Random isotopes in a harmonic chain of fused hexagons: the zero-point energy

Atoms of mass 1 on the infinite chain of fused hexagons (two legs ABAB…, with rungs between the A sites) have one displacement x each. An A site (1/2 of all) has 2 leg bonds and 1 rung bond, and a B site has 2 leg bonds. A bond costs ½K(x_i − x_j)², with K = 1 (leg) and 1 (rung), and each site has a tether ½x². Independently, with probability 1/2, each B atom has its mass multiplied by 2.
Bound the quantum ground-state energy per atom, e, with ħ = 1.

Bounds and ranges, including those in percent, are rounded outwards (lower ends down, upper ends up). Gaps and other percentages come from the printed bounds.

Let ξ = 1 or 1/2 be the factor on a B atom's inverse mass, so that ξ_k = ⟨ξᵏ⟩ = 3/4, 5/8, 9/16, 17/32. With D the force-constant matrix in mass-weighted coordinates, e = ½ tr √D per atom. This is 0.9067074 to 0.9067075 if every ξ = 1, and 0.7838797 to 0.7838798 if every ξ = 1/2. It is jointly concave in the ξ's and, as a trace norm, jointly convex in their square roots. By Jensen's inequality, the uniform crystal with ξ = 3/4 gives e ≤ 0.850375, and that with ξ = 0.7285 ≤ ⟨√ξ⟩² gives e ≥ 0.845129. With Φ the force constants, D has the spectrum of D′ = √Φ M⁻¹ √Φ, which is linear in the ξ's. Raising one ξ lowers D′^(−1/2), and with it the slope of e in any other, so e is also concave in the probability. Two pure domains thus give e ≥ 1/2 × 0.9067074 + 1/2 × 0.7838797 ≥ 0.845293.

At most μ₀ = 1 mode per atom can have ω > 0. The moments μ_k = tr Dᵏ per atom are sums over closed walks on the atoms. Staying has the weight 4/m on A and 3/m on B, and stepping along a bond −K/m. Using one B atom j times brings a factor ξ_j:
μ₁ = 2 + (3/2)ξ₁ = 25/8
μ₂ = 17/2 + 2ξ₁ + (9/2)ξ₂ = 205/16
μ₃ = 38 + 12ξ₁ + 9ξ₂ + (27/2)ξ₃ = 1927/32
μ₄ = 353/2 + 68ξ₁ + 52ξ₂ + 2ξ₁² + 36ξ₃ + (81/2)ξ₄ = 19385/64

Now 2e sums ω over the modes, and μ_k sums ω²ᵏ. By Hölder's inequality, e ≤ ½√(μ₀μ₁) ≤ 0.8839 and e ≥ ½√(μ₁³/μ₂) ≥ 0.7716. Polynomials that are nonnegative for ω ≥ 0 and have no odd power beyond ω, summed over the modes, do better:
(ω − 1.5)²(ω − 2)²(ω² + 7ω + 15.25) = ω⁶ − 15.5ω⁴ + 140.3125ω² − 257.25ω + 137.25 ≥ 0, so 514.5e ≤ 137.25μ₀ + 140.3125μ₁ − 15.5μ₂ + μ₃, or e ≤ 0.8501.
ω(ω − 1.5)²(ω − 2.5)²(316ω³ + 2528ω² + 7201ω + 7680) = 316ω⁸ − 5597ω⁶ + 36387.25ω⁴ − 129135.9375ω² + 108000ω ≥ 0, so 216000e ≥ 129135.9375μ₁ − 36387.25μ₂ + 5597μ₃ − 316μ₄, or e ≥ 0.8271.

Such polynomials with n double roots need the moments up to μ_2n, and the best roots are Gauss nodes. The moments are exact, from an expansion in the fluctuations of ξ with the listed number of terms.
n | μ_2n/μ_(2n−1) | terms | e ≥ | e ≤ | gap/upper bound | seconds from n − 1 to n
2 | 5.03 | 88 | 0.8322 | 0.8480 | 1.9% | 0.003
3 | 5.35 | 224 | 0.8425 | 0.8457 | 0.38% | 0.003
4 | 5.51 | 510 | 0.84471 | 0.84536 | 0.077% | 0.003
5 | 5.61 | 1057 | 0.845166 | 0.845309 | 0.017% | 0.005
6 | 5.68 | 2133 | 0.845265 | 0.845301 | 0.0043% | 0.007
7 | 5.73 | 4141 | 0.845291 | 0.845299 | 0.00095% | 0.01
The moments haven't caught up with the lower bound from uniform crystals, and 0.845293 ≤ e ≤ 0.845299.

The random mixture lies at most 0.00065% above two pure domains. At other probabilities, with n = 15:
probability | μ₁ | μ₂ | e ≥ | e ≤ | excess over domains
0.1 | 3.425 | 14.5625 | 0.894426 | 0.894427 | 0.0001% to 0.0003%
0.25 | 3.3125 | 13.90625 | 0.876004 | 0.876005 | 0.0003% to 0.0006%
0.75 | 2.9375 | 11.71875 | 0.814590 | 0.814591 | 0.0004% to 0.0006%
0.9 | 2.825 | 11.0625 | 0.796164 | 0.796165 | 0.0001% to 0.0004%